First hole band in a continuum model of alternately twisted trilayer MoSe₂ at 2.5°, with a 5 meV bias

Take a moiré period of 7.5 nm and a mass of 0.6 mₑ, rounded so that a wave p = (h, j), in reciprocal vectors 60° apart, costs 59|p|² = 59(h² + hj + j²) meV. Summing over g = (1, 0), (−1, 1), (0, −1), and with illustrative couplings, one valley's holes see −22 Σ cos(g·r + 128°) + 2.5 in layer 1, −44 Σ cos(g·r − 128°) in layer 2 and −22 Σ cos(g·r + 128°) − 2.5 in layer 3. Tunnelling out of layer 2 multiplies by −9 Σ exp(iq·r), over q = (−1/3, −1/3), (2/3, −1/3), (−1/3, 2/3). Bloch vector k has p = k + G + K in layers 1 and 3 and k + G − K in layer 2, with K = (1/3, 1/3). G is any reciprocal vector. With bands E₁(k) ≤ E₂(k) ≤ …, bound the first one's width W and the gap Δ = min E₂ − max E₁, and test whether the band is topological.

Bounds not marked as approximate are rounded outwards (lower ones down, upper ones up), scaled squared distances up and margins down. Percentages and bounds on W and Δ come from the printed numbers.

The potential is at least −130.8 and the tunnelling at most 38.2 in norm, so H ≥ 59|p|² − 169. Using that on the waves beyond a cutoff, in the Schur complement, gives a lower matrix to set against Ritz's. At Γ and ±K, combine each wave with its turns by 120°, which takes (1, 0) to (−1, 1), and by 240°, weighted by 1, ωᵐ and ω²ᵐ, with ω = exp(2πi/3). H conserves this rotation index m, and the waves with |p|² ≤ 1/3 give these small matrices:

k | m | layer: diagonal entry | size of coupling | lowest level ≤ | with more waves
Γ | 0 | 1: 59/3 + 2.5 − 22 cos 128° ≈ 35.71; 2: 59/3 − 44 cos 128° ≈ 46.76; 3: 59/3 − 2.5 − 22 cos 128° ≈ 30.71 | 18, 18 | 13.45 | [5.42, 5.43]
Γ | 1 | 1: 59/3 + 2.5 − 22 cos 248° ≈ 30.41; 2: 59/3 − 44 cos 248° ≈ 36.15; 3: 59/3 − 2.5 − 22 cos 248° ≈ 25.41 | 9, 9 | 18.23 | [1.97, 1.98]
Γ | 2 | 1: 59/3 + 2.5 − 22 cos 8° ≈ 0.38; 2: 59/3 − 44 cos 8° ≈ −23.91; 3: 59/3 − 2.5 − 22 cos 8° ≈ −4.62 | 9, 9 | −29.80 | [−52.18, −52.17]
K | 0 | 1: 59/3 + 2.5 − 22 cos 128° ≈ 35.71; 2: 0; 3: 59/3 − 2.5 − 22 cos 128° ≈ 30.71 | 9√3, 9√3 | −11.02 | [−53.18, −53.17]
K | 1 | 1: 59/3 + 2.5 − 22 cos 8° ≈ 0.381; 3: 59/3 − 2.5 − 22 cos 8° ≈ −4.619 | 0 | −4.61 | [−14.29, −14.28]
K | 2 | 1: 59/3 + 2.5 − 22 cos 248° ≈ 30.41; 3: 59/3 − 2.5 − 22 cos 248° ≈ 25.41 | 0 | 25.41 | [8.32, 8.33]
−K | 0 | 1: 2.5; 2: 59/3 − 44 cos 128° ≈ 46.76; 3: −2.5 | 9√3, 9√3 | −9.33 | [−20.94, −20.93]
−K | 1 | 2: 59/3 − 44 cos 8° ≈ −23.905 | – | −23.90 | [−52.00, −51.99]
−K | 2 | 2: 59/3 − 44 cos 248° ≈ 36.15 | – | 36.15 | [8.87, 8.88]

In the whole zone |k| ≤ 1/√3, and one lower matrix serves for all levels below −12 if the omitted waves lie higher:

waves | omitted waves at least | upper − lower for E₁ and E₂ at the corners
36 | 59(√(13/3) − 1/√3)² − 169 ≈ −35 | no bound
63 | 59(√(19/3) − 1/√3)² − 169 ≈ 53 | up to about 2.7
108 | 59(√(31/3) − 1/√3)² − 169 ≈ 241 | up to about 0.032
162 | 59(√(49/3) − 1/√3)² − 169 ≈ 539 | up to about 0.00019

The rotations and a mirror with complex conjugation leave 1/6 of the zone, a triangle with corners Γ = (0, 0), K′ = (2/3, −1/3) and K = (1/3, 1/3) (K′ is equivalent to −K). Cut it into cells, and let μ ≤ E₁ be the lower matrix's least eigenvalue. For any point c, μ − 59|k − c|² is concave in k, so its least value at the corners bounds the whole cell. With rounded entries, four triangles give E₁ ≥ −56.44:

corners | μ there | c | 59 × squared distance to c | least difference
Γ, (1/3, −1/6), (1/6, 1/6) | −52.18, −52.22, −52.62 | (0.17, 0.01) | 1.82, 1.72, 1.42 | −54.04
(1/6, 1/6), (1/3, −1/6), K | −52.62, −52.22, −53.18 | (0.33, 0.1) | 1.20, 4.15, 3.26 | −56.44
(1/3, −1/6), (1/2, 0), K | −52.22, −52.56, −53.18 | (0.33, 0.1) | 4.15, 1.30, 3.26 | −56.44
(1/3, −1/6), K′, (1/2, 0) | −52.22, −52.00, −52.56 | (0.49, −0.15) | 1.62, 1.92, 1.43 | −53.99

From above, freeze each cell's lowest state at its centre. Its energy is convex in k, so the corners prove E₁ ≤ −48.13:

corners | frozen state's energy there
Γ, (1/3, −1/6), (1/6, 1/6) | −50.46, −50.59, −50.84
(1/6, 1/6), (1/3, −1/6), K | −52.11, −48.17, −49.61
(1/3, −1/6), (1/2, 0), K | −48.13, −52.05, −49.65
(1/3, −1/6), K′, (1/2, 0) | −50.55, −50.23, −50.76

E₂ is bounded from below like E₁, after adding to the lower matrix a large multiple of the projector on the centre's lowest state, which has rank one. Conversely, E₁ ≤ −53.17039 at K, E₁ ≥ −51.99605 at −K and E₂ ≤ −20.93786 at −K, so Δ ≤ 31.05819 and W ≥ 1.17434. The slack is the distance to that, as a share of it. Now bisect the worst cell repeatedly, each half keeping its parent's bound if that is better. Here the corner values and distances aren't rounded.

triangles, at most | min E₁ ≥ | max E₁ ≤ | min E₂ ≥ | W ≤ | slack | time
4 | −56.40 | −48.13 | −21.17 | 8.27 | 604% | 0.7 s
16 | −53.63 | −51.12 | −20.94 | 2.51 | 114% | 2.9 s
64 | −53.171 | −51.955 | −20.938 | 1.216 | 3.5% | 7.6 s
256 | −53.17046 | −51.99591 | −20.93792 | 1.17455 | 0.018% | 12 s

So 1.17434 ≤ W ≤ 1.17455 and 31.05799 ≤ Δ ≤ 31.05819 meV. The band is isolated, with Δ/W ≥ 26, and has m = 2, 0 and 1 at Γ, K and −K. Up to sign, their sum is the Chern number modulo 3, so that is a multiple of 3, perhaps zero.

As the bias (half of which is added to layer 1, and half taken from the last layer) varies from its 5 meV, these are the lowest state's m and the least margin by which it lies below the next:

bias | Γ | K | −K
0 | 2, by 40 | 0, by 40 | 1, by 31
5 | 2, by 38 | 0, by 38 | 1, by 31
15 | 2, by 33 | 0, by 34 | 1, by 27
40 | 2, by 21 | 0, by 21 | 1, by 15
80 | 2, by 5.9 | 0, by 2.4 | 0, by 3.9

So bands 1 and 2 touch at −K between 40 and 80.